Stark shift of 2-fluoropyrazine at 15 kV/cm

Treat 2-fluoropyrazine (SMILES Fc1cnccn1) as a rigid rotor with principal axes a, b and c, ignoring nuclear spin. Its calculated dipole (B3LYP/def2-SVPD) is 1.51 D along the a axis and 0.09 D along the b axis. With no angular momentum about the field, a state is a function of the field's direction n = (x, y, z) in the frame (a, b, c). In GHz, with its rounded rotational constants, a coupling of 0.5034 per D·kV/cm and L = −i n×∇ on the unit sphere,

H = 6.06 L_x² + 2.75 L_y² + 1.89 L_z² − 11.4x − 0.7y.

Bound its lowest eigenvalue E, and how well 15 kV/cm orients the dipole. All claims are about this model, not about experiment.

Bounds, including derived ones and any figure marked "at least", are rounded outwards (lower ones down, upper ones up), and the field term's minimum is rounded down. Gaps and percentages come from the printed bounds.

The field term alone gives E ≥ −11.4215. To use the kinetic energy, take Barta's bound E ≥ min Hψ/ψ with ψ = exp(k·n). The linear part of this local energy is (4.64k_x − 11.4)x + (7.95k_y − 0.7)y, when k_z = 0, and the rest is −6.06(n×k)_x² − 2.75(n×k)_y² − 1.89(n×k)_z². Cancelling the linear part, with k ≈ (2.46, 0.0881, 0), proves E ≥ −16.7, worse than before. The better choice k = (1.2, 0.05, 0) has

Hψ/ψ ≈ −5.832x − 0.3025y − 0.0047x² + 0.2268xy − 2.7216y² − 3.9752z².

Add 3.976(x² + y² + z² − 1), which is zero, and complete the squares:

3.971(x + 0.02856y − 0.7343)² + 1.251(y − 0.05434)² + 0.00085z² − 6.1208.

Done in exact fractions, this gives E ≥ −6.121.

From above, k = (1.5, 0.06, 0) has |⟨n⟩| = coth 2|k| − 1/(2|k|) = 0.671879, with |k| = 1.50120, and energy (0.671879/1.50120)(2.32·1.5² + 3.975·0.06² − 11.4·1.5 − 0.7·0.06). Hence E ≤ −5.329.

For a convergent ladder, keep the spherical harmonics up to J, and within the rest replace the field term by its minimum, about −11.4215. That lowers H and leaves only shell J + 1 coupled; higher shells lie above 1.89(J + 2)(J + 3) − 11.4215. At J = 0 the coupled levels solve E = −11.4²/[3(−6.78 − E)] − 0.7²/[3(−3.47 − E)], the rest of shell 1 lies at −2.61, and the bound is the least of all these.

J | lower | Ritz (upper) | gap/|E| | time
0 | −11 | 0 | 205% | 5 ms
1 | −6.3 | −4.6 | 32% | 5 ms
2 | −5.388 | −5.326 | 1.2% | 6 ms
3 | −5.3662 | −5.3650 | 0.022% | 6 ms
4 | −5.3659191 | −5.3659098 | 0.00017% | 6 ms
5 | −5.3659177 | −5.3659175 | 3.7×10⁻⁶% | 9 ms

So the exponentials miss E by 14% from below and 0.69% from above, and the ladder passes them at J = 2 and J = 3. Second-order perturbation theory, −(11.4²/4.64 + 0.7²/7.95)/3 = −9.36, is too low by at least 3.9. Harmonic libration about the field, with quanta 6.571 and 7.944, gives half their sum less 11.4215, or −4.164, too high by at least 1.2. Taken alone, the dipole along a gives [−5.3558, −5.3557] and the dipole along b gives [−0.020509, −0.020508]; their sum is too low by at least 0.010.

E is concave in the field, and its slope against the relative field is −√(11.4² + 0.7²)⟨cos⟩, for the angle between dipole and field. At 14.85 and 15.15 kV/cm it is at least −5.28869 and −5.44335, against at most −5.36591 midway. So (−5.28869 + 5.36591)/0.01 ≤ √(11.4² + 0.7²)⟨cos⟩ ≤ (−5.36591 + 5.44335)/0.01, and for 2-fluoropyrazine ⟨cos⟩ lies in [0.6760, 0.6781]. The last Ritz state has ⟨n⟩ = (0.677, 0.029, 0), uncertified, for a dipole along (0.998, 0.061, 0). The next eigenvalue of this H, 4.64 above E without a field, lies in [5.232888, 5.232890] by the last row's matrices, which is 10.5988 to 10.5989 above it.

Gaps and ratios use the printed bounds unless stated. Intermediate decimals and uncertified values are each rounded from full precision. The comparisons with E use the table's best bounds, which are tighter than the worked exponentials'.